A one-dimensional mixture of five Bose gases with contact repulsion

Spinless particles fill an infinite line, with ħ = 1, total density 1 and pair potentials λc δ(x − x′). We bound the ground-state energy per particle, E, at λ = 0.02, 0.2, 0.5 and 10.

Species | Density | Mass | c with A | c with B | c with C | c with D | c with E
A (boson) | 0.1 | 1 | 6 | 3 | 1 | 4 | 0
B (boson) | 0.2 | 2 | 3 | 4 | 1 | 1 | 3
C (boson) | 0.1 | 4 | 1 | 1 | 5 | 4 | 4
D (boson) | 0.2 | 1 | 4 | 1 | 4 | 4 | 1
E (boson) | 0.4 | 2 | 0 | 3 | 4 | 1 | 5

Bounds on E and e(γ) are rounded outwards (lower ones down, upper ones up). Gaps come from the printed numbers.

A Lieb–Liniger gas of density n, inverse mass μ and coupling g has the energy density μn³e(γ)/2, with γ = g/(μn). Here e rises from γ at weak coupling to π²/3, and is enclosed from its integral equation, at the unrounded γ. The lowest state of any symmetry is bosonic, so this is a lower bound for any set of species that share μ and g. Split H into such pieces, where the μ's of those that hold a species add to at most its 1/mass, and the g's of those that hold a pair to at most its λc. The pieces' energies add to a lower bound.

λ | Piece | n | μ | g | γ | e(γ) ≥ | Energy
0.02 | BCDE | 0.9 | 0.098 | 0.02 | 0.227 | 0.1842 | 0.006580
0.02 | ACD | 0.4 | 0.046 | 0.02 | 1.09 | 0.6809 | 0.001002
0.02 | AB | 0.3 | 0.11 | 0.02 | 0.606 | 0.4293 | 0.000638
0.02 | AD | 0.3 | 0.68 | 0.04 | 0.196 | 0.1617 | 0.001484
0.02 | BE | 0.6 | 0.292 | 0.04 | 0.228 | 0.1853 | 0.005844
0.02 | CE | 0.5 | 0.106 | 0.04 | 0.755 | 0.5127 | 0.003397
0.02 | A | 0.1 | 0.164 | 0.04 | 2.44 | 1.193 | 0.000098
So E ≥ 0.01904. Unused coupling: AB 0.04, AD 0.02, CC 0.02, CD 0.04, CE 0.02.
0.2 | BCDE | 0.9 | 0.14 | 0.2 | 1.59 | 0.8973 | 0.04579
0.2 | AB | 0.3 | 0.11 | 0.2 | 6.06 | 1.926 | 0.00286
0.2 | AD | 0.3 | 0.857 | 0.6 | 2.33 | 1.160 | 0.01342
0.2 | BE | 0.6 | 0.25 | 0.4 | 2.67 | 1.260 | 0.03402
0.2 | CE | 0.5 | 0.107 | 0.4 | 7.48 | 2.094 | 0.01400
0.2 | A | 0.1 | 0.033 | 0.4 | 121 | 3.183 | 0.00005
0.2 | C | 0.1 | 0.003 | 0.4 | 1330 | 3.280 | 5×10⁻⁶
So E ≥ 0.1101. Unused coupling: AB 0.4, AC 0.2, AD 0.2, CD 0.6, CE 0.2.
0.5 | BCDE | 0.9 | 0.18 | 0.5 | 3.09 | 1.374 | 0.0901
0.5 | AB | 0.3 | 0.068 | 0.5 | 24.5 | 2.815 | 0.0026
0.5 | AD | 0.3 | 0.818 | 1.5 | 6.11 | 1.933 | 0.0213
0.5 | BE | 0.6 | 0.25 | 1 | 6.67 | 2.003 | 0.0541
0.5 | CE | 0.5 | 0.068 | 1 | 29.4 | 2.886 | 0.0123
0.5 | A | 0.1 | 0.114 | 1 | 87.7 | 3.144 | 0.0002
0.5 | C | 0.1 | 0.002 | 1 | 5000 | 3.287 | 3×10⁻⁶
So E ≥ 0.180. Unused coupling: AB 1, AC 0.5, AD 0.5, CD 1.5, CE 0.5.
10 | BCDE | 0.9 | 0.25 | 5.5 | 24.4 | 2.814 | 0.2564
10 | BDE | 0.8 | 0.25 | 4.47 | 22.4 | 2.775 | 0.1776
10 | AD | 0.3 | 0.5 | 30 | 200 | 3.225 | 0.0218
10 | A | 0.1 | 0.5 | 30 | 600 | 3.268 | 0.0008
So E ≥ 0.456. Unused coupling: AB 30, AC 10, AD 10, BB 30.03, BC 4.5, BD 0.03, BE 20.03, CC 44.5, CD 34.5, CE 34.5, DD 0.03, DE 0.03, EE 40.03.

From above, a group of species shares one Lieb–Liniger wavefunction, with μ averaged over its particles and g over its pairs. Groups that overlap are independent, and add the mean field λc n n′ for each two of their species. Separate domains divide the line; n is then the density inside one, and its energy is weighted by its share.

λ | Group | Domain (share) | n | μ | g | γ | e(γ) ≤ | Energy
0.02 | AD | 1 (0.7) | 3/7 | 1 | 19/225 | 0.197 | 0.16243 | 0.004475
0.02 | E | 1 (0.7) | 4/7 | 0.5 | 0.1 | 0.350 | 0.27002 | 0.008817
0.02 | B | 2 (0.3) | 2/3 | 0.5 | 0.08 | 0.240 | 0.19382 | 0.004307
0.02 | C | 2 (0.3) | 1/3 | 0.25 | 0.1 | 1.20 | 0.73339 | 0.001019
Mean field adds 0.003619, so E ≤ 0.02224.
0.2 | AD | 1 (0.7) | 3/7 | 1 | 38/45 | 1.97 | 1.0402 | 0.02866
0.2 | E | 1 (0.7) | 4/7 | 0.5 | 1 | 3.50 | 1.4754 | 0.04818
0.2 | B | 2 (0.3) | 2/3 | 0.5 | 0.8 | 2.40 | 1.1815 | 0.02626
0.2 | C | 2 (0.3) | 1/3 | 0.25 | 1 | 12.0 | 2.4349 | 0.00338
Mean field adds 0.03619, so E ≤ 0.1427.
0.5 | AD | 1 (0.7) | 3/7 | 1 | 19/9 | 4.93 | 1.757 | 0.0484
0.5 | E | 1 (0.7) | 4/7 | 0.5 | 2.5 | 8.75 | 2.214 | 0.0723
0.5 | B | 2 (0.3) | 2/3 | 0.5 | 2 | 6.00 | 1.919 | 0.0426
0.5 | C | 2 (0.3) | 1/3 | 0.25 | 2.5 | 30.0 | 2.894 | 0.0040
Mean field adds 0.0905, so E ≤ 0.258.
10 | A | 1 (0.43) | 10/43 | 1 | 60 | 258 | 3.240 | 0.0088
10 | E | 1 (0.43) | 40/43 | 0.5 | 50 | 108 | 3.171 | 0.2744
10 | B | 2 (0.21) | 20/21 | 0.5 | 40 | 84.0 | 3.139 | 0.1424
10 | C | 3 (0.09) | 10/9 | 0.25 | 50 | 180 | 3.218 | 0.0497
10 | D | 4 (0.27) | 20/27 | 1 | 40 | 54.0 | 3.060 | 0.1679
So E ≤ 0.644.

Method | λ = 0.02 | λ = 0.2 | λ = 0.5 | λ = 10
E ≥, pieces of one species (0.04 s per λ) | 0.00870 | 0.0405 | 0.055 | 0.073
E ≥, pieces of up to two species (0.2 s) | 0.01631 | 0.0907 | 0.138 | 0.219
E ≥, pieces of up to three species (0.3 s) | 0.01893 | 0.1080 | 0.173 | 0.398
E ≥, pieces of up to four species (0.4 s) | 0.01904 | 0.1101 | 0.180 | 0.456
E ≥, pieces of up to five species (0.4 s) | 0.01904 | 0.1101 | 0.180 | 0.456
E ≤, all independent | 0.02411 | 0.1946 | 0.441 | 7.774
E ≤, one group | 0.02436 | 0.1820 | 0.351 | 0.942
E ≤, all apart | 0.03906 | 0.2592 | 0.454 | 0.923
E ≤, best grouping | 0.02224 | 0.1427 | 0.258 | 0.644
best gap/upper bound | 14% | 23% | 30% | 29%